Bounds from concavity in the Hubbard model with correlated hopping on a chain with four-rings and five sites per cell at n = 1/2

Spin-½ electrons move on an infinite one-dimensional lattice with sites A, B, C, D and E in each cell. Each cell's bonds, with the far end's cell offset in brackets, are of three types:
  α: A–D
  β: B–C, C–E, C–B(1), C–E(1)
  γ: C–D
Coordination numbers are 1 for A, 2 for B, D and E, and 5 for C.

  H = Σ_bonds [−t T_ij + κ(X_ij + X_ji)] + Σ_sites U d_i,

with T_ij = Σ_σ (c†_iσ c_jσ + h.c.), n_i = n_i↑ + n_i↓, d_i = n_i↑ n_i↓ and X_ij = Σ_σ (c†_iσ c_jσ + h.c.) n_i,−σ. Here t = 1, κ = 0.8 and U = 5. There are n = 1/2 electrons per site, or 5/2 per cell, and e is the ground-state energy per site. What do energy bounds at other values of U prove about w = ⟨∂H/∂U⟩ per site, in any ground state at U = 5?

Bounds on e and w are rounded outwards (lower ones down, upper ones up). Gaps come from the printed numbers.

Here w = 0.2⟨d_i on A⟩ + 0.4⟨d_i on B and E⟩ + 0.2⟨d_i on C⟩ + 0.2⟨d_i on D⟩, averaged over equivalent terms. The ground state at U = 5 is a trial state at any other U, so e(U) ≤ e(5) + (U − 5)w. A lower bound at a larger U therefore limits w from below, and one at a smaller U from above.

Lower bounds come from Anderson's argument. In a symmetry-averaged state equivalent terms have equal means, so one cell of H − μ Σ n_i has the same mean as any cluster operator h with the same total coefficient for each type of term. That mean is at least the lowest level of h over all particle numbers. The equivalent sites are B ~ E. The coefficients are optimized on the sites A0 B0 C0 D0, and then on A0 B0 C0 D0 E0 B1 C1 E1, there with T_ij and S_i·S_j allowed on further pairs (S_i the spin at i), in 9 s a point. Sites are named by position, so B1 is site B of cell 1. Upper bounds are from matrix-product states of bond dimension up to 56. The gap between the two is given relative to the energy that the upper bound gains over uncorrelated sites, filled at random so as to minimize just the on-site terms. These have energy 0.

At U = 5, with sites numbered from 1 as listed, the coefficients on four sites, at μ = 0, round to
  h = −T_14 − 4 T_23 − T_34 + 0.8 X_14 + 0.8 X_41 + 3.2 X_23 + 3.2 X_32 + 0.8 X_34 + 0.8 X_43 + 5 d_1 + 10 d_2 + 5 d_3 + 5 d_4.
With 0, 1, 2, … electrons the lowest levels are about 0.00, −4.13, −5.109, −4.17, −0.40, 3.59, 8.30, 14.03, 25.00. The proved minimum gives e ≥ −5.1092/5 ≥ −1.0219.

At U = 10, the coefficients on four sites, at μ = 0, round to
  h = −T_14 − 4 T_23 − T_34 + 0.8 X_14 + 0.8 X_41 + 3.2 X_23 + 3.2 X_32 + 0.8 X_34 + 0.8 X_43 + 10 d_1 + 20 d_2 + 10 d_3 + 10 d_4.
The levels are about 0.00, −4.13, −5.106, −4.15, −0.21, 8.86, 18.68, 29.45, 50.00. The proved minimum gives e ≥ −5.1057/5 ≥ −1.0212.

The table's other lower bounds, including all those on 8 sites, come from separate certificates that are not shown. Unless stated otherwise, what follows uses the better lower bound in each row.
U | lower bound, 4 sites | lower bound, 8 sites | upper bound | gap
0 | −1.0242 | −0.7117 | – | –
1.25 | −1.0232 | −0.7076 | – | –
2.5 | −1.0226 | −0.7054 | −0.6760 | 4.3%
3.75 | −1.0222 | −0.7040 | – | –
5 | −1.0219 | −0.7030 | −0.6739 | 4.3%
7.5 | −1.0215 | −0.7017 | – | –
10 | −1.0212 | −0.7009 | −0.6720 | 4.3%
15 | −1.0208 | −0.7000 | – | –
20 | −1.0206 | −0.6995 | – | –

The chords from U = 5 are:
  to 0: w ≤ (−0.6739 + 0.7117)/5 ≤ 0.008
  to 1.25: w ≤ (−0.6739 + 0.7076)/3.75 ≤ 0.009
  to 2.5: w ≤ (−0.6739 + 0.7054)/2.5 ≤ 0.013
  to 3.75: w ≤ (−0.6739 + 0.7040)/1.25 ≤ 0.025
  to 7.5: w ≥ (−0.7017 + 0.6739)/2.5 ≥ −0.012
  to 10: w ≥ (−0.7009 + 0.6739)/5 ≥ −0.006
  to 15: w ≥ (−0.7000 + 0.6739)/10 ≥ −0.003
  to 20: w ≥ (−0.6995 + 0.6739)/15 ≥ −0.002
So −0.002 ≤ w ≤ 0.008, from U = 20 and 0. The trial state has 0.001 (uncertified). With four sites the range is −0.024 to 0.071. The short chord to 7.5 is not the best, and over so small a step the gap 0.0291 amounts to 0.012 in w. The lower limit adds nothing to the obvious w ≥ 0.

At U = 2.5 the best chords go to 20 and 0: w ≥ (−0.6995 + 0.6760)/17.5 ≥ −0.002 and w ≤ (−0.6760 + 0.7117)/2.5 ≤ 0.015, against 0.001 in the trial state.
At U = 10 the best chords go to 20 and 0: w ≥ (−0.6995 + 0.6720)/10 ≥ −0.003 and w ≤ (−0.6720 + 0.7117)/10 ≤ 0.004, against 0.0002 in the trial state.
These two ranges overlap, so they do not prove that w changes at all. Concavity also fills in the table: e(6.25) is at least the average of −0.7030 and −0.7017, so at least −0.7024, and at most −0.6739 + 1.25 × (0.008) ≤ −0.6639.